Ising model on the stuffed honeycomb lattice, with J₁, J₁′, Y and h

The infinite stuffed honeycomb lattice consists of the integer points (x, y), of type A where x − y is divisible by 3 and B elsewhere, with metric R² = x² + xy + y². Each site has a spin σ = ±1, and H = Σ J σᵢσⱼ + Σ Y σᵢσⱼσₖσₗ − Σ h σᵢ, counting each pair once, with couplings labelled by symmetry class. Y acts on every image of the rhombus (0,0), (1,0), (−1,1), (0,1) (2 per site).

class | R² | example | pairs per site
1 | 1 | (0,0) to (1,0), A–B | 2
1′ | 1 | (1,0) to (0,1), B–B | 1

Bound the ground-state energy per site, E₀, for (J₁, J₁′, Y, h) = (−6, 5, 1, 3), (3, 3, 1, 22) and (8, 5, −2, 1).

With spatial averages M = ⟨σ⟩, C = ⟨σᵢσⱼ⟩ and U = ⟨σᵢσⱼσₖσₗ⟩, the energy per site is E = 2J₁C₁ + J₁′C₁′ + 2YU − (1/3)hM_A − (2/3)hM_B. An inequality that holds in every state of a small cluster can be averaged over all the cluster's symmetry images. That makes it a linear constraint on these moments in any configuration, periodic or not. Below, a, b, c, … are the values on a cluster's sites, in order, and brackets give the classes of their pairs. Each step adds a constraint that the last optimum violates, and minimizes E again. The steps were picked from a wider search, with the final certificate known.

For (−6, 5, 1, 3), E = −M_A − 2M_B − 12C₁ + 5C₁′ + 2U. Term by term, E ≥ −22 at the moments (M_A, M_B, C₁, C₁′, U) = (1, 1, 1, −1, −1).
On the pair a (1,0), b (0,1) [types BB; in class 1′], L₁ = ⟨(1−a)(1−b)⟩ = 1 − 2M_B + C₁′ ≥ 0. It was −2 at the last optimum; now linear programming gives E ≥ −20 at (1, 0, 1, −1, −1).
On (0,0), (1,0) [types AB; in class 1], L₂ = ⟨(1−a)(1+b)⟩ = 1 − M_A + M_B − C₁ ≥ 0. It was −1; now E ≥ −19 at (0, 0, 1, −1, −1).
On the equilateral triangle a (0,0), b (1,0), c (0,1) [types ABB; ab, ac in class 1; bc in 1′], ⟨(b+c−a)²⟩ = 3 − 4C₁ + 2C₁′ ≥ 1, as the sum is odd, so L₃ = 1 − 2C₁ + C₁′ ≥ 0. It was −2; now E ≥ −12 at (1, 1, 1, 1, −1).
On the rhombus a (0,0), b (1,0), c (−1,1), d (0,1) [types ABBB], add these lines, whose means follow the arrows:
  −(ab + ac) → −2C₁
  −(bd + cd) → −2C₁′
  2abcd → 2U
Over 2⁴ states the least sum is −2, so L₄ = 1 − C₁ − C₁′ + U ≥ 0. It was −2; now E ≥ −28/3 at (1, 1/3, 1/3, −1/3, −1).
On a (1,−1), b (0,0), c (1,0), d (2,0), e (0,1) [types BABBB], add:
  −b → −M_A
  −(a + c + e) − 2d → −5M_B
  −5bc → −5C₁
  2cd + ac + ce → 4C₁′
  2(ad + de) − 4ae → 0, in a further class 2, with R² = 3
  6abce → 6U
Over 2⁵ states the least sum is −9, so L₅ = 9 − M_A − 5M_B − 5C₁ + 4C₁′ + 6U ≥ 0. It was −8/3; now E ≥ −9 at (1, 1/2, 1/2, 0, −1/2).
The certificate is E + 9 = (11/16)L₁ + (81/16)L₃ + (5/4)L₄ + (1/8)L₅ + (7/8)(1 − M_A), in which no term is negative. From above, a search of periodic cells suggests σ = −1 only at (0,1), (2,1), with periods (2,2), (−2,4) (12-site 2×2 cell). Per cell 6 of 24 and 6 of 12 pairs are antiparallel, which matches the optimum, so E₀ = −9.
Relative to the ordering energy (a uniformly random configuration’s energy minus this one’s), 9, the gap went 144%, 122%, 111%, 33%, 3.7%, 0, and dropping one constraint reopens it to 5.8% (L₁), 89% (L₃), 19% (L₄) or 3.7% (L₅). For general couplings the multipliers are (7h − 5J₁ − 5J₁′ − 15Y)/16 on L₁, (3J₁′ − 45J₁ − 39Y − h)/48 on L₃, (h − 3J₁ − 3J₁′ − Y)/4 on L₄, (3J₁ + 3J₁′ + 9Y − h)/24 on L₅ and (3h − J₁ − J₁′ − 3Y)/8 on (1 − M_A). Varying h alone, the proof holds for 10/7 ≤ h ≤ 6. Above 6 the structure is beaten by σ = +1 everywhere, with moments (1, 1, 1, 1, 1).

For (3, 3, 1, 22), E = −(22/3)M_A − (44/3)M_B + 6C₁ + 3C₁′ + 2U. With L₁ to L₅, E ≥ −27 at (1, 1, −1, 1, −1).
On the sites of L₂, L₆ = ⟨(1−a)(1−b)⟩ = 1 − M_A − M_B + C₁ ≥ 0. It was −2; now E ≥ −13 at (1/2, 1/2, 0, 0, −1).
The certificate is E + 13 = (7/2)L₁ + (5/6)L₄ + (1/12)L₅ + (29/4)L₆ + (2/3)(1 + U). Take σ = −1 only at (0,0), (2,0), (0,2), with periods (2,2), (−2,4) (12-site 2×2 cell). Per cell 12 of 24 and 6 of 12 pairs are antiparallel, which matches the optimum, so E₀ = −13.
Relative to the ordering energy, 13, the gap went 108%, 0, and dropping one constraint reopens it to 41% (L₁), 8.5% (L₄), 1.7% (L₅) or 108% (L₆). The simpler choice of σ = −1 on type A and σ = +1 on type B has moments (−1, 1, −1, 1, −1), so the certificate's nonzero term is L₅ = 8, and it lies (1/12)·8 = 2/3 above the lower bound.

For (8, 5, −2, 1), E = −(1/3)M_A − (2/3)M_B + 16C₁ + 5C₁′ − 4U. With L₁ to L₆, E ≥ −25 at (0, 0, −1, −1, 1).
On the sites of L₃, (a+b+c)² ≥ 1 gives L₇ = 1 + 2C₁ + C₁′ ≥ 0. It was −2; now E ≥ −46/3 at (−1, 1, −1, 1, 1).
On the sites of L₄, add:
  ab + ac → 2C₁
  −(bd + cd) → −2C₁′
  −2abcd → −2U
Over 2⁴ states the least sum is −2, so L₈ = 1 + C₁ − C₁′ − U ≥ 0. It was −2; now E ≥ −34/3 at (1/3, 1/3, −1/3, −1/3, 1).
On the sites of L₄, add:
  −2a → −2M_A
  −2(b + c + d) → −6M_B
  2ad + ab + ac → 4C₁
  bd + cd → 2C₁′
  −2abcd → −2U
Over 2⁴ states the least sum is −4, so L₉ = 2 − M_A − 3M_B + 2C₁ + C₁′ − U ≥ 0. It was −4/3; now E ≥ −100/9 at (1, −1/3, −1/3, −1/3, 1).
On the sites of L₅, add:
  −2b → −2M_A
  2d → 2M_B
  6bc + ab + be → 8C₁
  2cd + ac + ce → 4C₁′
  2(ad + de) − 4ae → 0, in class 2
  −6abce → −6U
Over 2⁵ states the least sum is −10, so L₁₀ = 5 − M_A + M_B + 4C₁ + 2C₁′ − 3U ≥ 0. It was −4/3; now E ≥ −11 at (0, 0, −1/3, −1/3, 1).
The certificate is E + 11 = (79/12)L₇ + 2L₈ + (1/4)L₉ + (1/12)L₁₀ + (3/2)(1 − U). Take σ = −1 only where x + y ≡ 0 mod 2 (6-site cell). Per cell 8 of 12 and 4 of 6 pairs are antiparallel, which matches the optimum, so E₀ = −11.
Relative to the ordering energy, 11, the gap went 127%, 39%, 3.0%, 1.0%, 0, and dropping one constraint reopens it to 88% (L₇), 36% (L₈), 3.0% (L₉) or 1.0% (L₁₀). As C₁ = −1/3 + (1/3)L₇ + (1/3)L₈ − (1/3)(1 − U), any configuration within ε of E₀ has −1/3 − (2/9)ε ≤ C₁ ≤ −1/3 + (1/6)ε.

The searches whose results were kept took 0.4 s.